Density-matrix bounds for H₂CN⁻ as the orbital space grows

The model geometry is planar C2v, with these bond lengths in Å: C–N 1.23; each C–H 1.18. Angle: H1–C–H2 105°. H(M) is the Coulomb Hamiltonian of 10 electrons in the 5 highest filled orbitals of restricted Hartree–Fock/cc-pVDZ and the first M − 5 of their MP2 natural virtual orbitals, with 3 inner orbitals (3 a₁) kept full. This finite model is defined by its integrals in double precision, and its lower bounds say nothing about the continuum.

Orbitals (C2v labels; main atomic weights; outer means beyond the valence shells):
1 (a₁): σ(C–H); H 1s 36%, C 2p 29%, C 2s 20%
2 (b₂): σ(C–H); C 2p 48%, H 1s 35%
3 (a₁): on N; N 2p 61%, N 2s 22%
4 (b₁): π(C–N); C 2p 57%, N 2p 42%
5 (b₂): nonbonding; N 2p 69%, H 1s 28%
6 (b₁): π*(C–N); N 2p 58%, C 2p 42%
7 (b₂): σ*(C–H); C 2p 44%, H 1s 27%, non-valence 16%
8 (a₁): σ*(C–N, C–H); H 1s 40%, C 2s 36%, non-valence 14%
9 (a₁): σ*(C–N); C 2p 32%, N 2p 16%, H 1s 12%, non-valence 30%
10 (b₂): outer
11 (b₁): outer C p

E(M) is its lowest singlet eigenvalue, in millihartree (mEh) from the Hartree–Fock determinant Φ, at −93.3750 hartree. How tight are the lower bounds at M = 6, 7, 8, 9 and 11, and does a bound for one space hold in the next?

Energy bounds are rounded outwards (lower ones down, upper ones up), and the tabulated MP2, CCSD and CCSD(T) energies towards E. The gaps and percentages that follow come from the printed numbers, and are rounded up where marked ≤.

⟨H⟩ is linear in the one- and two-electron density matrices (the moments), so its minimum under conditions that every state obeys is a lower bound, here certified in interval arithmetic. The minimizing moments are called the optimum. With annihilators a, occupations n = a†a and their total N, ⟨B†B⟩ ≥ 0 for any linear combination B of monomials aa (D), a†a† (Q) or a†a (G). For aaa (T1) or a†aa (T2), the three-electron terms cancel in ⟨B†B + BB†⟩ ≥ 0. The moments are spin-invariant, and obey the sum rules ⟨X(N − 10)⟩ = ⟨XS_z⟩ = 0 for X = 1 or a†a.

The MP2 occupations of orbitals 6 to 11 are 0.047, 0.032, 0.020, 0.015, 0.0093, 0.0092. Full CI gives the trial states Ψ, which are numerically exact.
M | determinants | totally symmetric singlet functions | distinct moments | E ≤
6 | C(6,5)² = 36 | 9 | 120 | −28.6896
7 | C(7,5)² = 441 | 60 | 209 | −56.0278
8 | C(8,5)² = 3,136 | 326 | 337 | −78.985
9 | C(9,5)² = 15,876 | 1,408 | 534 | −105.123
11 | C(11,5)² = 213,444 | 15,512 | 1,081 | −131.666

Lower bounds, each with its gap over the correlation energy −E(M) and its seconds:
M | DQ | DQG | DQG+T1 | DQG+T1+T2
6 | −28.6897 (≤ 0.00035%, 0.02) | −28.6897 (≤ 0.00035%, 0.05) | −28.6897 (≤ 0.00035%, 0.08) | −28.6897 (≤ 0.00035%, 0.2)
7 | −181.7 (224%, 0.04) | −58.52 (4.4%, 0.08) | −57.969 (3.5%, 0.2) | −56.1873 (0.28%, 0.8)
8 | −375 (375%, 0.07) | −89.64 (13%, 0.1) | −85.79 (8.6%, 0.3) | −79.352 (0.46%, 1.9)
9 | −704 (570%, 0.1) | −124.40 (18%, 0.3) | −113.29 (7.8%, 0.7) | −105.667 (0.52%, 5.1)
11 | −1280 (872%, 0.7) | −162.3 (23%, 1.2) | −145.10 (10%, 3.4) | −132.527 (0.65%, 29)
At M = 6 there are only two holes, for which Q is exact.

At M = 7 (moments are uncertified), the DQG optimum violates T1, for example on orbitals 2 [σ(C–H)], 3 [on N], 5 [nonbonding] and 7 [σ*(C–H)]. Take B₁ = a₅↑a₃↓a₃↑, B₂ = a₅↑a₂↓a₂↑ and B₃ = a₇↓a₇↑a₅↑ (braces are anticommutators).
rounded mean of | Ψ | DQG
{B₁†, B₁} = n₃↑n₃↓n₅↑ + (1−n₃↑)(1−n₃↓)(1−n₅↑) = 1 − n₃↑ − n₃↓ − n₅↑ + n₃↑n₃↓ + n₃↑n₅↑ + n₃↓n₅↑ | 0.9868 | 0.9858
{B₂†, B₂} = n₂↑n₂↓n₅↑ + (1−n₂↑)(1−n₂↓)(1−n₅↑) | 0.9835 | 0.9831
{B₃†, B₃} = n₅↑n₇↑n₇↓ + (1−n₅↑)(1−n₇↑)(1−n₇↓) | 0.0023 | 0.0021
{B₁†, B₂} = [n₅↑ + (1−n₅↑)]a†₃↑a†₃↓a₂↓a₂↑ = a†₃↑a†₃↓a₂↓a₂↑ | 0.0008 | 0.0011
{B₁†, B₃} = [n₅↑ + (1−n₅↑)]a†₃↑a†₃↓a₇↓a₇↑ = a†₃↑a†₃↓a₇↓a₇↑ | −0.0157 | −0.0213
{B₂†, B₃} = [n₅↑ + (1−n₅↑)]a†₂↑a†₂↓a₇↓a₇↑ = a†₂↑a†₂↓a₇↓a₇↑ | −0.0352 | −0.0448
For B = B₁ + 2B₂ + 36B₃, the last column gives ⟨B†B + BB†⟩ = 0.9858 + 4×0.9831 + 1296×0.0021 + 4×0.0011 − 72×0.0213 − 144×0.0448 = −0.3406, against 1.7056 in Ψ. Alone, this 3×3 block gains next to nothing.

At M = 7, the DQG optimum violates T2, for example on orbitals 2 [σ(C–H)], 4 [π(C–N)], 5 [nonbonding], 6 [π*(C–N)] and 7 [σ*(C–H)]. Take B₁ = a†₇↓a₇↑a₆↑, B₂ = a†₄↓a₇↑a₂↑ and B₃ = a†₄↓a₇↑a₅↑.
rounded mean of | Ψ | DQG
{B₁†, B₁} = n₆↑n₇↑(1−n₇↓) + (1−n₆↑)(1−n₇↑)n₇↓ = n₇↓ + n₆↑n₇↑ − n₆↑n₇↓ − n₇↑n₇↓ | 0.00589 | 0.00492
{B₂†, B₂} = n₂↑(1−n₄↓)n₇↑ + (1−n₂↑)n₄↓(1−n₇↑) | 0.00346 | 0.00409
{B₃†, B₃} = (1−n₄↓)n₅↑n₇↑ + n₄↓(1−n₅↑)(1−n₇↑) | 0.00179 | 0.00118
{B₁†, B₂} = [n₇↑ + (1−n₇↑)]a†₄↓a†₆↑a₇↓a₂↑ = a†₄↓a†₆↑a₇↓a₂↑ | −0.00063 | −0.00081
{B₁†, B₃} = [n₇↑ + (1−n₇↑)]a†₄↓a†₆↑a₇↓a₅↑ = a†₄↓a†₆↑a₇↓a₅↑ | 0.00133 | 0.00142
{B₂†, B₃} = [(1−n₄↓)n₇↑ − n₄↓(1−n₇↑)]a†₂↑a₅↑ = −(n₄↓ − n₇↑)a†₂↑a₅↑ | 0.00183 | 0.00240
For B = B₁ + B₂ − 2B₃, the last column gives ⟨B†B + BB†⟩ = 0.00492 + 0.00409 + 4×0.00118 − 2×0.00081 − 4×0.00142 − 4×0.00240 = −0.00317, against 0.00261 in Ψ. Alone, this 3×3 block gives E ≥ −58.50, closing 0.8% of the gap.

At M = 8, the DQG optimum violates T1, for example on orbitals 2 [σ(C–H)], 5 [nonbonding] and 7 [σ*(C–H)]. For B = a₇↑a₅↑a₂↑, {B†, B} = n₂↑n₅↑n₇↑ + (1−n₂↑)(1−n₅↑)(1−n₇↑) = 1 − n₂↑ − n₅↑ − n₇↑ + n₂↑n₅↑ + n₂↑n₇↑ + n₅↑n₇↑ has the mean 0.0011 in Ψ, but −0.0008 in that optimum. Alone, this inequality gives E ≥ −89.61, closing 0.3% of the gap.

At M = 8, the DQG optimum violates T2, for example on orbitals 3 [on N], 5 [nonbonding], 7 [σ*(C–H)] and 8 [σ*(C–N, C–H)]. Take B₁ = a†₈↓a₇↑a₃↑ and B₂ = a†₃↓a₅↑a₃↑.
rounded mean of | Ψ | DQG
{B₁†, B₁} = n₃↑n₇↑(1−n₈↓) + (1−n₃↑)(1−n₇↑)n₈↓ = n₈↓ + n₃↑n₇↑ − n₃↑n₈↓ − n₇↑n₈↓ | 0.0136 | 0.0124
{B₂†, B₂} = n₃↑(1−n₃↓)n₅↑ + (1−n₃↑)n₃↓(1−n₅↑) | 0.0035 | 0.0017
{B₁†, B₂} = [n₃↑ + (1−n₃↑)]a†₃↓a†₇↑a₈↓a₅↑ = a†₃↓a†₇↑a₈↓a₅↑ | 0.0050 | 0.0061
In the last column the cross term's size exceeds the Cauchy–Schwarz limit √(0.0124×0.0017) = 0.0046. For B = B₁ − 2B₂, ⟨B†B + BB†⟩ = 0.0124 + 4×0.0017 − 4×0.0061 = −0.0052, against 0.0076 in Ψ. Alone, this 2×2 block gives E ≥ −89.57, closing 0.7% of the gap.

The best bounds enclose the fall in E at each step. The last two columns name the first trial state that lies below the smaller space's lower bound.
step | at least | at most | undercuts DQG | undercuts DQ
6 → 7 | −28.6897 − (−56.0278) = 27.3381 | −28.6896 − (−56.1873) = 27.4977 | M = 7 | M = 7
7 → 8 | −56.1873 − (−78.985) = 22.7977 | −56.0278 − (−79.352) = 23.3242 | M = 8 | none here
8 → 9 | −79.352 − (−105.123) = 25.771 | −78.985 − (−105.667) = 26.682 | M = 9 | none here
9 → 11 | −105.667 − (−131.666) = 25.999 | −105.123 − (−132.527) = 27.404 | M = 11 | none here
So a bound does not carry over: the best one for M = 6, 7, 8 or 9 is provably false in the next space.

Floating-point approximations, and the side of E(M) on which the bounds put them:
M | MP2 | CCSD | CCSD(T)
6 | −17.0 above | −28.6897 undecided | −28.6897 undecided
7 | −42.7 above | −55.38 above | −55.79 above
8 | −63.3 above | −77.69 above | −78.68 above
9 | −90.2 above | −103.50 above | −104.57 above
11 | −115.4 above | −129.3 above | −130.92 above
With all 30 virtual orbitals, MP2 gives −244.6.